Exactly solvable pieces for the SU(4) Heisenberg model on the bilayer kagome lattice, J = (1, 1/2)

SU(4) spins, each with four colours, sit on the infinite bilayer kagome lattice. Its 2D cell has six sites (A1 to A6), and A2(0,1) is A2 shifted by (0,1) cells. Each cell's 15 bonds form two symmetry classes:
class 1, J₁ = 1: A1–A2, A1–A2(0,1), A1–A3, A1–A3(−1,1), A2–A3, A2–A3(−1,0), A4–A5, A4–A5(−1,1), A4–A6, A4–A6(0,1), A5–A6, A5–A6(1,0) (in a layer, making separate nets)
class 2, J₂ = 1/2: A1–A4, A2–A6, A3–A5 (rungs, making dimers)
H = Σ J Pᵢⱼ counts each bond once, and Pᵢⱼ swaps two sites' colours. Bound the ground-state energy per site, e.

Decimal bounds are rounded outwards (lower ones down, upper ones up). Gaps and percentages come from the printed numbers.

Let pₖ be the mean of ⟨P⟩ over class k. The classes have 2 and 1/2 bonds per site, so e = 2p₁ + (1/4)p₂. An operator inequality on a small piece, averaged over its symmetry copies, constrains p₁ and p₂ in any state. Minimizing e under such constraints gives a lower bound. A piece's sites are numbered as listed. The sum C of all swaps within a set equals Σ (column − row) over the boxes of its Young diagram, which has at most four rows, and subsets' diagrams combine by the Littlewood–Richardson rule. Diagrams are given by row lengths, in the order of the C terms.

Single bonds allow −1 ≤ p₁, p₂ ≤ 1, so e ≥ −9/4, with the optimum p = (−1, −1).

Stars.
(a) On the four-arm star {A1, A2, A3, A2(0,1), A3(−1,1)}, P₁₂+P₁₃+P₁₄+P₁₅ = C(1…5) − C(2…5) has minimum −3, at [2,1³] [2,1,1] (C = −5, −2), and next −2, for example at [2,2,1] [2,2] (C = −2, 0). Its four bonds of class 1 give 4p₁ ≥ −3, which the last optimum's −4 violates.
(b) On the five-arm star {A1, A2, A3, A4, A2(0,1), A3(−1,1)}, P₁₂+P₁₃+P₁₄+P₁₅+P₁₆ = C(1…6) − C(2…6) has minimum −3, at [2,2,1,1] [2,2,1] (C = −5, −2) and [3,1³] [3,1,1] (C = −3, 0), and next −2, for example at [3,2,1] [3,2] (C = 0, 2). Its bonds 1–2, 1–3, 1–5, 1–6 (class 1) and 1–4 (class 2) give 4p₁ + p₂ ≥ −3, which the last optimum's −5 violates.
By (a) and (b), e = (1/4)(4p₁) + (1/4)(4p₁ + p₂) ≥ −3/4 − 3/4 = −3/2, now at p = (−3/4, 0).

Simplices gain nothing, as p = (−3/4, 0) still satisfies the one inequality kept for these pieces: 3p₁ ≥ −3, from equal weights on the triangle {A1, A2, A3}.

Complete multipartite pieces gain nothing, as p = (−3/4, 0) still satisfies the one inequality kept for these pieces: 2p₁ + 2p₂ ≥ −4, from equal weights on the square {A1, A5, A3, A4} (opposite corners first).

Pieces with weighted inner bonds gain nothing, as p = (−3/4, 0) still satisfies all 6 inequalities kept for these pieces, which aren't listed here.

Trial states give upper bounds.
A group of n sites, antisymmetrized in n colours, has P = −1 inside. Between groups of n and m sites with s colours in common, ⟨P⟩ = s/(nm).
Colour {A1, A2(0,1)} with 1,2, {A2, A1(0,−1)} with 3,4, {A3, A5} with 1,2, {A4, A6(0,1)} with 3,4, {A6, A4(0,−1)} with 1,2, {A1(0,1), A3(0,1)} with 3,4, {A4(0,1), A5(0,1)} with 1,2, {A2(0,2), A3(−1,2)} with 1,2 and {A5(0,2), A6(0,2)} with 3,4, and repeat by (1,0) and (1,−3). Then p₁ = (8 × (−1) + 22 × 0 + 6 × 1/2)/36 = −5/36 and p₂ = (−1 + 8 × 0)/9 = −1/9, so e ≤ −11/36 < −0.3055.
Colour {A1, A2(0,1), A3(−1,1)} with 1,2,3, {A2, A1(0,−1), A3(−1,0)} with 2,3,4, {A3, A2(1,0), A1(1,−1)} with 1,2,4, {A4, A6(0,1), A5(−1,1)} with 2,3,4, {A5, A6(1,0), A4(1,−1)} with 1,2,3 and {A6, A4(0,−1), A5(−1,0)} with 1,2,4, and repeat by (1,1) and (1,−2). Then p₁ = (18 × (−1) + 18 × 2/9)/36 = −7/18 and p₂ = 2/9, so e ≤ −13/18 < −0.7222.
Random colours have e = 9/16, and the second state gains 185/144 on that.

Each row keeps the pieces above it, except in the last column. Gaps run from the exact fractions above to the −13/18 of the second state, relative to that gain.
pieces added | inequalities kept for these pieces (the strongest for each left side) | e ≥ | gap | e ≥ from these and single bonds
single bonds | 4 | −2.2500 | 119% | −2.2500
stars | 5 | −1.5000 | 61% | −1.5000
simplices | 1 | −1.5000 | 61% | −2.2500
complete multipartite pieces | 1 | −1.5000 | 61% | −2.2500
pieces with weighted inner bonds | 6 | −1.5000 | 61% | −2.2500
Of the inequalities kept in all rows together, nine aren't printed above, as no bound in the table needs them.

So −1.5000 ≤ e ≤ −0.7222. The second state leaves slack 13/9 in (a) and 5/3 in (b). Multiplied by 1/4 and 1/4, that is 46% and 54% of the gap of 7/9. With e ≤ −13/18, single bonds and the lettered inequalities force −0.750 ≤ p₁ ≤ −0.236. Separable pairs have p₁ ≥ 0, so there are entangled bonds in class 1.

Varying J₂ alone needs no new inequality. The bound is then a broken line:
J₂ | optimal p | e ≥
0 to 1 | (−3/4, 0) | −3/2
1 to 2 | (−1/2, −1) | −1 − (1/2)J₂